A biaxial molecular magnet of spin 12 in a field along its medium axis: bounds from sums of squares

A giant spin has the anisotropy D S_z² + E′(S_x² − S_y²), with D = 1 and E′ = 0.1, so that y is its easy axis and z its hard one. The Zeeman field is (20, 0, 0). On the 25 states of S = 12, with [S_x, S_y] = iS_z,
H = 0.1 S_x² − 0.1 S_y² + S_z² − 20 S_x.
Bound the lowest eigenvalue E.

Bounds are rounded outwards (lower ones down, upper ones up). Gaps and percentages come from the printed numbers, unless stated otherwise.

A coherent state along the unit vector n has ⟨S_x²⟩ = 138 n_x² + 6, so ⟨H⟩ = 13.8 n_x² − 13.8 n_y² + 138 n_z² − 240 n_x + 6. At n = (1, 0, 0), E ≤ −220.20. At the unrounded minimum the curvatures of ⟨H⟩/S are 15.40 and 40.70, so harmonic fluctuations would lower its −220.200 by (√40.70 − √15.40)²/4, to −221.707 (uncertified). With m the projection on the unrounded best n, the states m = 11 and 10 lie 28.1 and 55.4 above m = 12, and |⟨12|H|10⟩| ≈ 9.14. Mixing m ≥ 10 gives E ≤ −221.668, m ≥ 8 gives E ≤ −221.770 and m ≥ 4 gives E ≤ −221.776.

Berezin–Lieb. H is an integral over coherent-state projectors, which resolve the identity, of a function found by S_x → 13 n_x and S_x² → 13·13.5 n_x² − 6.5. So E is at least that function's minimum on the sphere. The function is 17.55 n_x² − 17.55 n_y² + 175.5 n_z² − 260 n_x − 6.5. Adding 112.32 (n² − 1) and completing squares, E ≥ −6.5 − 112.32 − 130²/129.87 ≥ −248.96.

Real squares. Adding 0.7 times the Casimir S_x² + S_y² + S_z² = 156 gives H + 109.2 = 0.8 S_x² + 0.6 S_y² + 1.7 S_z² − 20 S_x. Completing each square, E ≥ −109.2 − 10²/0.8 ≥ −234.20. Equality would need the sharp values S_x = 12.5, S_y = 0 and S_z = 0, against ΔS_y ΔS_z ≥ |⟨S_x⟩|/2 = 6.25.

Complex squares are positive too, and bring in the commutators:
A = 0.795 S_x − 9.498, A†A = 0.632025 S_x² − 15.10182 S_x + 90.212004,
B = 1.695 S_z − 1.004 iS_y, B†B = 1.008016 S_y² + 2.873025 S_z² − 1.70178 S_x.
With 0.695 times the Casimir,
H + 108.42 = 0.795 S_x² + 0.595 S_y² + 1.695 S_z² − 20 S_x = A†A/0.795 + B†B/1.695 + r S_y² − 9.498²/0.795,
where r = 0.595 − 1.004²/1.695 ≈ 0.00030 > 0. So E ≥ −108.42 − 9.498²/0.795 ≥ −221.90.

Diagonalization gives E ≤ −221.77697, which is about 1.58 below the best coherent state's −220.200. Gaps are shares of that 1.58. The ground state's unrounded moments give ⟨A†A/0.795⟩ ≈ 0.10, ⟨B†B/1.695⟩ ≈ 0.010 and ⟨r S_y²⟩ ≈ 0.0029. The harmonic estimate is too high by 4.4%. The best sums of squares of polynomials of degree d in the spin give these bounds, beside the (uncertified) moments of their dual solutions. Each row has its own certificate, which isn't printed, so d = 1 can beat the rounded squares above.
d | operators | E ≥ | gap | ⟨S_x²⟩ | ⟨S_y²⟩ | ⟨S_z²⟩ | ⟨S_x⟩ | time
1 | 4 | −221.89104 | 7.2% | 142.40 | 10.07 | 3.54 | 11.93 | 20 ms
2 | 9 | −221.77698 | 0.00063% | 142.63 | 9.69 | 3.68 | 11.94 | 50 ms
exact | – | −221.77698 | – | 142.63 | 9.69 | 3.68 | 11.94 | –

For other spins, with the linear terms multiplied by S/12, the energy, that scale and each method's gap are below. The row S = 12 uses the figures above, and the others unrounded ones.
S | E ≤ | scale | Berezin–Lieb | real squares | d = 1 | d = 2
3 | −13.10 | 0.358 | 1983% | 842% | 31% | ≤0.01%
6 | −54.46 | 0.764 | 1805% | 804% | 15% | ≤0.01%
12 | −221.77 | 1.58 | 1720% | 786% | 7.2% | 0.00063%
24 | −894.80 | 3.20 | 1684% | 780% | 3.6% | ≤0.01%
48 | −3594.45 | 6.46 | 1665% | 776% | 1.8% | ≤0.01%